Zero-point energy of singlet HGeF with the exact kinetic energy

In singlet HGeF, let ρ₁ and ρ₂ be the vectors from the central Ge to H and F, in units of 1.615 and 1.771 Å, and θ the angle between them. Put uᵢ = 1/|ρᵢ|, zᵢ = 1 − uᵢ and d = cos θ + 0.075. With the commonest isotopes and the centre of mass removed, in cm⁻¹,

H = −6.413∇₁² − 0.2829∇₂² − (0.2957∇₁ + 0.2696∇₂)² + V₁ + V₂ + (6.413u₁² + 0.2829u₂²)(3200d² + 830d³) + W,
V₁ = 129000z₁² − 29000z₁³ + 10000z₁⁶,
V₂ = 296000z₂² − 426000z₂³ + 20000000z₂⁶,
W = 13000z₁z₂ + 5200z₁u₁d − 12000z₂u₁d.

The potential was fitted to B3LYP/def2-TZVPP gradients near equilibrium, except for the sixth powers, which were added to keep each Vᵢ above most of its quadratic term. The rounded numbers define H. Bound the lowest of its levels E₀ ≤ E₁ ≤ … with zero angular momentum. All claims are about this model, not about experiment.

Bounds, including any figure marked "at least", are rounded outwards (lower ones down, upper ones up), and the coefficients of inequalities in the safe direction. Gaps and percentages come from the printed bounds.

Three steps lead to a solvable operator below H. The term with the sum of gradients is the central Ge atom's kinetic energy, which is nonnegative and is dropped. By Sturm's theorem V₁ ≥ 109000z₁² and V₂ ≥ 240000z₂². And completing squares, 13000z₁z₂ ≥ −2450z₁² − 17300z₂², 5200z₁u₁d ≥ −4310z₁² − 245·6.413u₁²d² and −12000z₂u₁d ≥ −23000z₂² − 245·6.413u₁²d²; the bend on the other bond is lowered by the same 490d², to match.

At zero angular momentum ψ depends only on the lengths ρᵢ and on c = cos θ, and on ρ₁ρ₂ψ each −∇ᵢ² acts as −∂²/∂ρᵢ² + uᵢ²L², with L² = −∂_c(1 − c²)∂_c. What is left therefore separates, since both bonds see the same angular operator L² + 2710d² + 830d³. Its lowest levels λ are at least 51.08 and 153.44, as found in Legendre polynomials with the potential among high degrees replaced by its minimum.

Each bond is then a Kratzer problem k(−∂²/∂ρ² + λu²) + Dz², with levels D(1 − g/n²) for g = D/k and n = v + ½ + √(g + λ + ¼), v = 0, 1, …. For Ge–H, k = 6.413 and D = 109000 − 2450 − 4310 = 102240, so g ≈ 15942.6 and the lowest has n − √g ≈ 0.703101 and an energy of at least 1129.2. For Ge–F, k = 0.2829 and D = 240000 − 17300 − 23000 = 199700, so g ≈ 705903 and the lowest has n − √g ≈ 0.530546 and an energy of at least 251.96. Adding the two bonds' energies at the same λ, for quanta (v₁, v₂, angular), gives E₀ ≥ 1381.16 from (0, 0, 0), E₁ ≥ 1854.79 from (0, 1, 0), E₂ ≥ 2050.53 from (0, 0, 1) and E₃ ≥ 2326.74 from (0, 2, 0) (200 ms).

That bound on E₀ is 223.7 under the best upper bound below, or 14% of E₀. In the best trial state below (uncertified), the central atom's kinetic energy accounts for 42.7 of it, the lowered stretching curves for 99.8 and the cross terms for 73.3; the other 7.9 is gained by relaxing the state.

Now take ρ₁^141.6 exp(−141ρ₁) ρ₂^913.1 exp(−912ρ₂) (1 − cos θ)^30(1 + cos θ)^26 times a polynomial in ρ₁, ρ₂ and cos θ. All integrals are rational multiples of its norm (4.2 s). The Ritz energy ε is an upper bound, and with E₁ ≥ 1854.79 and the variance σ², Temple's lower bound is ε − σ²/(1854.79 − ε), provided that the denominator is positive.

degree | functions | ε | σ² | Temple's bound | gap/E₀
0 | 1 | 1609 | 4942 | 1588 | 1.3%
2 | 10 | 1605.3 | 1013 | 1601.1 | 0.26%
4 | 35 | 1604.86 | 37.77 | 1604.70 | 0.010%
6 | 84 | 1604.842 | 3.529 | 1604.827 | 0.00093%
8 | 165 | 1604.8409 | 0.3469 | 1604.8394 | 9.3×10⁻⁵%
10 | 286 | 1604.84077 | 0.04286 | 1604.84059 | 1.1×10⁻⁵%

So 1604.84059 ≤ E₀ ≤ 1604.84077 for singlet HGeF. The harmonic frequencies of this H are 1832.6, 762.9 and 646.3, and half their sum, 1620.9, is too high by at least 16. The best state has ⟨z₁⟩ = 0.0110, ⟨z₂⟩ = 0.00201 and ⟨d⟩ = −0.0046, uncertified.

Gaps and ratios use the printed bounds unless stated. Intermediate decimals and uncertified values are each rounded from full precision, but the half sum and the gain from relaxing use the printed ones. The final lower bound is the row of degree 10.